The Neumann gap of a polyomino of 21 squares

· · · · · A · ·
· · · · B C · ·
· · D E F G H I
· J K L M · · ·
· N O P Q · · ·
R S T U · · · ·

With ∂ψ/∂n = 0 on the boundary of these 21 unit squares, the continuum −∇² has λ₁ = 0. Bound λ₂. Where is its eigenfunction steepest?

Bounds are rounded outwards (lower ones down, upper ones up). Widths come from the printed bounds.

Let m be the mean of ψ on a square. Over adjacent pairs, Σ(m − m′)² ≤ ∫|∇ψ|², and the variance within the squares is at most ∫|∇ψ|²/π². Adding the variances between and within them gives 1/λ₂ ≤ 1/a + 1/π², where a is the gap of the squares' graph Laplacian.

Dropping CG, DK, FM, NO, OP, PQ, ST and TU leaves a tree. Join every pair of squares by its path. By Cauchy–Schwarz, 21/a is at most the largest total length of the paths through one link.

link | smaller side | sizes | each side's summed distances to it | total length
EL | ABCDEFGHI | 9, 12 | 20, 26 | 9×12 + 12×20 + 9×26 = 582
EF | ABCFGHI | 7, 14 | 12, 39 | 7×14 + 14×12 + 7×39 = 539
KL | JKNORST | 7, 14 | 13, 35 | 7×14 + 14×13 + 7×35 = 525
JK | JNRS | 4, 17 | 6, 52 | 4×17 + 17×6 + 4×52 = 378
JN | NRS | 3, 18 | 3, 69 | 3×18 + 18×3 + 3×69 = 315
BF | ABC | 3, 18 | 3, 59 | 3×18 + 18×3 + 3×59 = 285
FG | GHI | 3, 18 | 3, 59 | 3×18 + 18×3 + 3×59 = 285
NS | RS | 2, 19 | 1, 87 | 2×19 + 19×1 + 2×87 = 231
BC | AC | 2, 19 | 1, 77 | 2×19 + 19×1 + 2×77 = 211
GH | HI | 2, 19 | 1, 77 | 2×19 + 19×1 + 2×77 = 211
KO | OT | 2, 19 | 1, 59 | 2×19 + 19×1 + 2×59 = 175
LM | MQ | 2, 19 | 1, 52 | 2×19 + 19×1 + 2×52 = 161
LP | PU | 2, 19 | 1, 52 | 2×19 + 19×1 + 2×52 = 161
RS | R | 1, 20 | 0, 106 | 20 + 106 = 126
AC | A | 1, 20 | 0, 96 | 20 + 96 = 116
HI | I | 1, 20 | 0, 96 | 20 + 96 = 116
OT | T | 1, 20 | 0, 78 | 20 + 78 = 98
MQ | Q | 1, 20 | 0, 71 | 20 + 71 = 91
PU | U | 1, 20 | 0, 71 | 20 + 71 = 91
DE | D | 1, 20 | 0, 57 | 20 + 57 = 77

So a ≥ 7/194 and λ₂ ≥ 0.0359. The full Laplacian has the diagonal (1, 2, 3, 2, 3, 4, 3, 2, 1, 2, 4, 4, 3, 3, 4, 4, 2, 1, 3, 3, 2). With 0.129 taken off it, the pivots are 0.871, 1.87, 1.19, 1.87, 2.34, 2.67, 1.24, 1.07, −0.067, 1.87, 2.77, 3.35, 4.52, 2.22, 2.79, 3.10, 1.33, 0.871, 1.14, 1.11, 0.017. Only I's is negative, so a > 0.129 and λ₂ ≥ 0.127. From above, try a bilinear ψ with these corner values:

  ·   ·   ·   ·   ·  15  15   ·   ·
  ·   ·   ·   ·  11  13  15   ·   ·
  ·   ·  −4  −2   6  11  15  21  23
  ·  −9  −7  −3   1   7  16  21  23
  · −10  −9  −6  −3  −2   ·   ·   ·
−15 −13 −11  −9  −7  −4   ·   ·   ·
−15 −14 −12 −10  −9   ·   ·   ·   ·

Summed from A to U, ∫|∇ψ|² = (16 + 156 + 64 + 82 + 286 + 304 + 292 + 184 + 24 + 28 + 112 + 148 + 352 + 52 + 76 + 112 + 82 + 16 + 30 + 30 + 28)/6 = 1237/3, ∫ψ² = (7576 + 3858 + 6592 + 616 + 148 + 1558 + 5542 + 12082 + 17436 + 2770 + 1462 + 346 + 190 + 4186 + 2794 + 1462 + 616 + 7318 + 5640 + 3984 + 2770)/36 = 44473/18 and ∫ψ = 3/4. Without its mean, ψ gives λ₂ ≤ 0.167. On triangles of diameter h, Crouzeix–Raviart elements with Liu's correction, and conforming linear ones, give these lower and upper bounds:

h | edges | lower | upper | width/upper | time
1 | 140 | 0.137 | 0.168 | 18% | 8 ms
1/2 | 532 | 0.146 | 0.158 | 7.6% | 20 ms
1/4 | 2072 | 0.1495 | 0.1541 | 3.0% | 40 ms
1/8 | 8176 | 0.1509 | 0.1527 | 1.2% | 0.3 s (also bounding λ₃ to λ₆)

As the last mesh also gives λ₃ ≥ 0.457, the level is simple. An accurate trial state spends these percentages of its kinetic energy in each square, uncertified:

 ·  ·  ·  ·  ·  1  ·  ·
 ·  ·  ·  ·  6  3  ·  ·
 ·  ·  3 10 18 13  6  1
 ·  1  4  7 12  ·  ·  ·
 ·  2  3  4  3  ·  ·  ·
<1  1  1  1  ·  ·  ·  ·

F, G and M take 43% of it, on 14% of the area.